Two spin-½ fermions on a ring with a sideways force

Two spin-½ fermions (ħ = m = 1) move in the continuum on a ring of circumference 4, with −2 ≤ x ≤ 2, in the potential v(x) = −2 cos(πx/2). They have the softened dipolar repulsion w(r) = 2/(r² + 0.5625)^(3/2) along the chord r = (4/π)|sin(πΔx/4)|. E is the lowest singlet without flux. What does a flux Φ of half a quantum do?

Bounds, including those on w and one-particle levels, are rounded outwards (lower ones down, upper ones up). Gaps come from the printed numbers.

The lowest one-particle levels are:
Φ | orbital | free wavenumber | energy to first order in v | certified at least
0 | 1 | 0 | 0 + 0 | −0.980
0 | 2, 3 | ±(1/2)π | 1.234 + 0 ± 0 | 0.974, 1.926
0 | 4, 5 | ±π | 4.935 + 0 ± 0 | 5.031, 5.059
½ | 1, 2 | ±(1/4)π | 0.308 + 0 ± 1.000 | −0.968, 0.770
Dropping w gives E ≥ −2 × 0.980 = −1.960, and w ≥ w(4/π) ≥ 0.619 raises that to −1.341.

A preliminary trial state gives E ≤ 0.37. Bazley's inequality w ≥ P[P(w + c)⁻¹P]⁻¹P − c holds for any projection P and shift c > 0. If P keeps the orbital products with energy under the cutoff 0.37 + c, all others stay at or above 0.37, and a finite matrix gives the bound. For the orbitals (1,1) alone, ⟨w⟩ ≈ 2.806 would become 1/0.22752 − 2 ≈ 2.395 at c = 2. The cutoff 2.37 keeps (1,1), (1,2), (1,3) and (2,2), where 1/(w + 2) ≈ [[0.228, 0, −0.042, −0.043], [0, 0.227, 0, 0], [−0.042, 0, 0.304, 0.036], [−0.043, 0, 0.036, 0.275]]. From unrounded entries and orbital energies, H becomes [[0.659, 0, 0.556, 0.644], [0, 2.407, 0, 0], [0.556, 0, 2.358, −0.361], [0.644, 0, −0.361, 3.729]], which gives 0.339. The final trial state's main configurations in the first eight orbitals have these uncertified weights.
orbitals | energy | in that matrix's lowest state | in the final trial state
(1,1) | −2 × 0.980 = −1.960 | 0.8701 | 0.8474
(1,3) | −0.980 + 1.926 = 0.946 | 0.0864 | 0.0984
(2,2) | 2 × 0.974 = 1.948 | 0.0435 | 0.0480
(3,3) | 2 × 1.926 = 3.852 | left out | 0.0025
(1,5) | −0.980 + 5.059 = 4.079 | left out | 0.0020
(2,4) | 0.974 + 5.031 = 6.005 | left out | 0.0011
(3,5) | 1.926 + 5.059 = 6.985 | left out | 0.0004
all others | – | under 0.0005 | 0.0002

Rayleigh–Ritz gives upper bounds, and gaps are relative to w's effect, 2.33.
c | cutoff | states | lower | upper | gap | time
2 | 2.37 | 4 | 0.339 | 0.410 | 3.0% | 50 ms
7 | 7.37 | 12 | 0.3680 | 0.3737 | 0.24% | 40 ms
30 | 30.37 | 40 | 0.369956 | 0.370019 | 0.0027% | 50 ms
So 0.369956 ≤ E ≤ 0.37, with the upper bound from the preliminary trial state. The trial state has ⟨w⟩ ≈ 1.81 and largest natural occupations 1.880, 0.098, 0.021, under 0.001.

The same method encloses the other states.
state | bound without w | main orbitals and weight | lower | upper | minus E
lowest triplet at Φ = 0 | −0.006 | (1,2), 98% | 1.239437 | 1.239497 | [0.869437, 0.869541]
lowest singlet at Φ = ½ | −1.936 | (1,1), 88% | 0.496791 | 0.496826 | [0.126791, 0.126870]
lowest triplet at Φ = ½ | −0.198 | (1,2), 97% | 0.964745 | 0.964792 | [0.594745, 0.594836]
The flux raises the ground state by between 0.126791 and 0.126870. The ground state is a singlet at both fluxes.

Other repulsions give:
w | ground state at Φ = 0 | at Φ = ½ | shift
0.2/(r² + 0.5625)^(3/2) | singlet [−1.68261, −1.68259] | singlet [−1.65301, −1.65299] | [0.02958, 0.02962]
0.5/(r² + 0.5625)^(3/2) | singlet [−1.28402, −1.28399] | singlet [−1.24499, −1.24494] | [0.03900, 0.03908]
1/(r² + 0.5625)^(3/2) | singlet [−0.66729, −0.66721] | singlet [−0.60668, −0.60659] | [0.06053, 0.06070]
3/(r² + 0.5625)^(3/2) | singlet [1.16595, 1.16596] | singlet [1.37359, 1.37360] | [0.20763, 0.20765]